Temple's bound for LiHe₂H₃⁹⁺ as a piece of the triangular lattice

Nuclei 1–6, of charges 1, 2, 2, 1, 1, 3, are fixed in the xy plane at (0,1), (1,0), (2,1), (3,0), (4,1) and (6,1), with x in units of 0.25 and y in units of 0.25√3. An electron in ℝ³, at distances r₁, …, r₆ from them, has H = −½Δ − 1/r₁ − 2/r₂ − 2/r₃ − 1/r₄ − 1/r₅ − 3/r₆ in atomic units. We enclose its ground energy E from a trial function's mean ⟨H⟩ and variance σ².

Bounds are rounded outwards (lower ones down, upper ones up), and gaps come from the printed numbers. Each basis's ⟨H⟩ and Eckart's numerator are rounded up, and ρ and Eckart's denominator down.

The point group is Cs, and no two sites are equivalent. The distances, which the sums use unrounded, are
site | to 1 | to 2 | to 3 | to 4 | to 5 | to 6 | others' charge/distance, summed | ⟨H⟩ in its 1s orbital
1 | 0 | 0.5 | 0.5 | 0.866 | 1 | 1.5 | 12.2 | −7.34
2 | 0.5 | 0 | 0.5 | 0.5 | 0.866 | 1.32 | 11.4 | −11.1
3 | 0.5 | 0.5 | 0 | 0.5 | 0.5 | 1 | 13.0 | −12.1
4 | 0.866 | 0.5 | 0.5 | 0 | 0.5 | 0.866 | 14.6 | −8.08
5 | 1 | 0.866 | 0.5 | 0.5 | 0 | 0.5 | 15.3 | −8.15
6 | 1.5 | 1.32 | 1 | 0.866 | 0.5 | 0 | 7.33 | −11.5

The ground state has no node, so the group leaves it unchanged, and all trial functions below are invariant too. If ρ is at most the next level of that symmetry, then ⟨(H−E)(H−ρ)⟩ ≥ 0, so E ≥ ⟨H⟩ − σ²/(ρ − ⟨H⟩) once ⟨H⟩ < ρ. Birman–Schwinger with N Sturmian shells on each of the 6 sites and a bounded tail certifies these floors under the first three such levels:
N | lowest | second | third | time
2 | −15.8 | −14.7 | −10.7 | 20 ms
4 | −14.6 | −12.0 | −8.55 | 30 ms
6 | −14.5 | −11.7 | −8.40 | 90 ms
8 | −14.5 | −11.6 | −8.38 | 0.5 s
10 | −14.41 | −11.57 | −8.363 | 2.3 s
So take ρ = −11.6.

As a first trial function u, add up
−e^(−1.2r₁²) + 2e^(−10r₁²);
e^(−1.2r₂²) + 7e^(−10r₂²);
3e^(−1.2r₃²) + 10e^(−10r₃²);
5e^(−10r₄²);
e^(−1.2r₅²) + 5e^(−10r₅²);
4e^(−10r₆²).
With T = −½Δ and V = T − H, normalized u has ⟨T⟩ = 4.48, ⟨V⟩ = 18.51, ‖Tu‖² = 59.7, 2⟨Tu,Vu⟩ = 233.6 and ⟨V²⟩ = 391.2. So ⟨H⟩ is in [−14.04, −14.03] and σ² = ‖Hu‖² − ⟨H⟩² ≈ 59.7 − 233.6 + 391.2 − 196.9, from unrounded integrals, is at most 20.5, which gives E ≥ −14.04 − 20.5/2.43 ≥ −22.5.

Now give each site Gaussians with exponents 0.25×2.5ʲ, j = 0–31 for s, 1–10 for p, 1–6 for d and 2–4 for f, and keep their combinations of that symmetry; the interval integrals take 15 s. Temple uses the Ritz vector, and Lehmann's bound is Temple's maximized over the basis, which grows in j or in angular momentum, whichever gives the smaller σ². The split is the percentage of σ² within 0.04 of a site, from 0.04 to 0.4, and beyond 0.4 (uncertified).
basis | size | ⟨H⟩ | σ² ≤ | split | Temple | Lehmann | its gap/(−E)
s, j≤3 | 24 | −14.12 | 17.6 | 40/51/9 | −21.2 | −20.5 | 44%
s, j≤6 | 42 | −14.34 | 8.37 | 75/23/2 | −17.4 | −17.1 | 19%
s, j≤10 | 66 | −14.344 | 2.61 | 50/44/6 | −15.30 | −15.23 | 6.2%
sp, j≤10 | 186 | −14.393 | 1.37 | 98/2/<1 | −14.89 | −14.86 | 3.2%
sp, j≤15 | 216 | −14.3938 | 0.169 | 82/15/3 | −14.455 | −14.452 | 0.40%
sp, j≤20 | 246 | −14.3938 | 0.0441 | 33/58/9 | −14.410 | −14.409 | 0.11%
spd, j≤20 | 354 | −14.39422 | 0.0150 | 94/4/2 | −14.3996 | −14.3995 | 0.037%
spd, j≤25 | 384 | −14.394228 | 0.00235 | 63/28/9 | −14.39507 | −14.39503 | 0.0056%
spd, j≤31 | 420 | −14.394228 | 0.00103 | 15/63/22 | −14.39460 | −14.39456 | 0.0023%
spdf, j≤31 | 492 | −14.394231 | 0.000736 | 19/65/16 | −14.39450 | −14.39446 | 0.0016%
In the last row Temple's bound is 0.000736/2.79 ≈ 0.00026 under ⟨H⟩, and beats the Sturmian floor −14.41.

Raising the top exponent from 2384 to 232831 divides σ² by 8.1 and lifts Temple's bound by 0.44, while the unrounded ⟨H⟩ moves by 2×10⁻⁵. A missing cusp costs variance in proportion to (charge × ψ)² at the site. The best ψ has |ψ| = 0.69 at {1}, |ψ| = 1.4 at {2}, |ψ| = 2.0 at {3}, |ψ| = 1.2 at {4}, |ψ| = 1.2 at {5} and |ψ| = 0.99 at {6}, which, counting every site, predicts shares of 1%, 22%, 44%, 4%, 4% and 25% (rounded to total 100%); within 0.04 of the sites, the row sp, j≤10 has 1%, 23%, 44%, 4%, 4% and 24%.

Leaving out some of the 492 functions moves the two unrounded bounds as follows:
left out | ⟨H⟩ rises by | Lehmann falls by
j>10 | 2.1×10⁻⁵ | 0.45
exponents up to 0.625 | 1.1×10⁻⁵ | 8.9×10⁻⁵
p | 0.00048 | 0.027
d | 0.00027 | 0.0080
f | 2.8×10⁻⁶ | 9.8×10⁻⁵
those on {1} | 0.0013 | 0.037
those on {2} | 0.021 | 0.084
those on {3} | 0.037 | 0.37
those on {4} | 0.0045 | 0.26
those on {5} | 0.0040 | 0.080
those on {6} | 0.018 | 0.012

The second level's floor from N = 2, −14.7, is under E itself and can't serve as ρ. With ρ = −12 from N = 4, Temple's last gap would be 0.00031 in place of 0.00026. Lehmann's method with two levels under ρ = −8.37 gives E ≥ −14.39434. Its floor for the second level of this symmetry, with the second Ritz value, puts that level in [−11.52877, −11.52856], which is [2.86546, 2.86578] above E. By Eckart's inequality, at most (⟨H⟩ − E)/(ρ − E) ≤ 0.00011/2.79 ≤ 4.0×10⁻⁵ of the last Ritz vector's squared norm lies outside the true state. Altogether −14.39434 ≤ E ≤ −14.394231.